A one-dimensional mixture of three Bose gases and one Fermi gas with contact repulsion

Spinless particles fill an infinite line, with ħ = 1, total density 1 and pair potentials λc δ(x − x′). We bound the ground-state energy per particle, E, at λ = 0.05, 0.1, 0.5 and 5.

Species | Density | Mass | c with A | c with B | c with C | c with D
A (boson) | 0.6 | 1 | 3 | 3 | 3 | 2
B (boson) | 0.1 | 1 | 3 | 3 | 3 | 1
C (boson) | 0.1 | 1 | 3 | 3 | 6 | 1
D (fermion) | 0.2 | 1 | 2 | 1 | 1 | –

Bounds on E and e(γ) are rounded outwards (lower ones down, upper ones up). Gaps come from the printed numbers.

A Lieb–Liniger gas of density n, inverse mass μ and coupling g has the energy density μn³e(γ)/2, with γ = g/(μn). Here e rises from γ at weak coupling to π²/3, and is enclosed from its integral equation, at the unrounded γ. The lowest state of any symmetry is bosonic, so this is a lower bound for any set of species that share μ and g. Split H into such pieces, where the μ's of those that hold a species add to at most its 1/mass, and the g's of those that hold a pair to at most its λc. The pieces' energies add to a lower bound. Like fermions never meet, so their coupling counts as ∞.

λ | Piece | n | μ | g | γ | e(γ) ≥ | Energy
0.05 | ABCD | 1 | 0.16 | 0.05 | 0.313 | 0.2446 | 0.01957
0.05 | ABC | 0.8 | 0.84 | 0.1 | 0.149 | 0.1258 | 0.02705
0.05 | D | 0.2 | 0.84 | ∞ | ∞ | 3.289 | 0.01105
So E ≥ 0.0576. Unused coupling: AD 0.05, CC 0.15.
0.1 | ABCD | 1 | 0.26 | 0.1 | 0.385 | 0.2928 | 0.03806
0.1 | ABC | 0.8 | 0.74 | 0.2 | 0.338 | 0.2618 | 0.04960
0.1 | D | 0.2 | 0.74 | ∞ | ∞ | 3.289 | 0.00974
So E ≥ 0.0974. Unused coupling: AD 0.1, CC 0.3.
0.5 | ABCD | 1 | 0.38 | 0.5 | 1.32 | 0.7847 | 0.1491
0.5 | ABC | 0.8 | 0.617 | 1 | 2.03 | 1.059 | 0.1673
0.5 | C | 0.1 | 0.003 | 1.5 | 5000 | 3.287 | 5×10⁻⁶
0.5 | D | 0.2 | 0.62 | ∞ | ∞ | 3.289 | 0.0082
So E ≥ 0.324. Unused coupling: AD 0.5.
5 | ABCD | 1 | 0.63 | 5 | 7.94 | 2.140 | 0.6741
5 | ABC | 0.8 | 0.37 | 10 | 33.8 | 2.933 | 0.2778
5 | D | 0.2 | 0.37 | ∞ | ∞ | 3.289 | 0.0049
So E ≥ 0.956. Unused coupling: AD 5, CC 15.

From above, a group of species shares one Lieb–Liniger wavefunction, with μ averaged over its particles and g over its pairs. Groups that overlap are independent, and add the mean field λc n n′ for each two of their species. Separate domains divide the line; n is then the density inside one, and its energy is weighted by its share.

λ | Group | Domain (share) | n | μ | g | γ | e(γ) ≤ | Energy
0.05 | ABC | 1 (1) | 0.8 | 1 | 39/256 | 0.190 | 0.15752 | 0.04033
0.05 | D | 1 (1) | 0.2 | 1 | ∞ | ∞ | 3.2899 | 0.01316
Mean field adds 0.01400, so E ≤ 0.0675.
0.1 | ABC | 1 (1) | 0.8 | 1 | 39/128 | 0.381 | 0.2905 | 0.07437
0.1 | D | 1 (1) | 0.2 | 1 | ∞ | ∞ | 3.290 | 0.01316
Mean field adds 0.02800, so E ≤ 0.1156.
0.5 | ABC | 1 (1) | 0.8 | 1 | 195/128 | 1.90 | 1.017 | 0.2604
0.5 | D | 1 (1) | 0.2 | 1 | ∞ | ∞ | 3.290 | 0.0132
Mean field adds 0.1400, so E ≤ 0.414.
5 | ABC | 1 (0.78) | 40/39 | 1 | 975/64 | 14.9 | 2.567 | 1.0801
5 | D | 2 (0.22) | 10/11 | 1 | ∞ | ∞ | 3.290 | 0.2719
So E ≤ 1.352.

Method | λ = 0.05 | λ = 0.1 | λ = 0.5 | λ = 5
E ≥, pieces of one species (0.03 s per λ) | 0.0359 | 0.0543 | 0.146 | 0.321
E ≥, pieces of up to two species (0.1 s) | 0.0460 | 0.0763 | 0.249 | 0.652
E ≥, pieces of up to three species (0.2 s) | 0.0548 | 0.0937 | 0.318 | 0.888
E ≥, pieces of up to four species (0.2 s) | 0.0576 | 0.0974 | 0.324 | 0.956
E ≤, all independent | 0.0695 | 0.1214 | 0.482 | 3.672
E ≤, one group | 1.6450 | 1.6450 | 1.645 | 1.645
E ≤, all apart | 0.1447 | 0.2208 | 0.580 | 1.365
E ≤, best grouping | 0.0675 | 0.1156 | 0.414 | 1.352
best gap/upper bound | 15% | 16% | 22% | 29%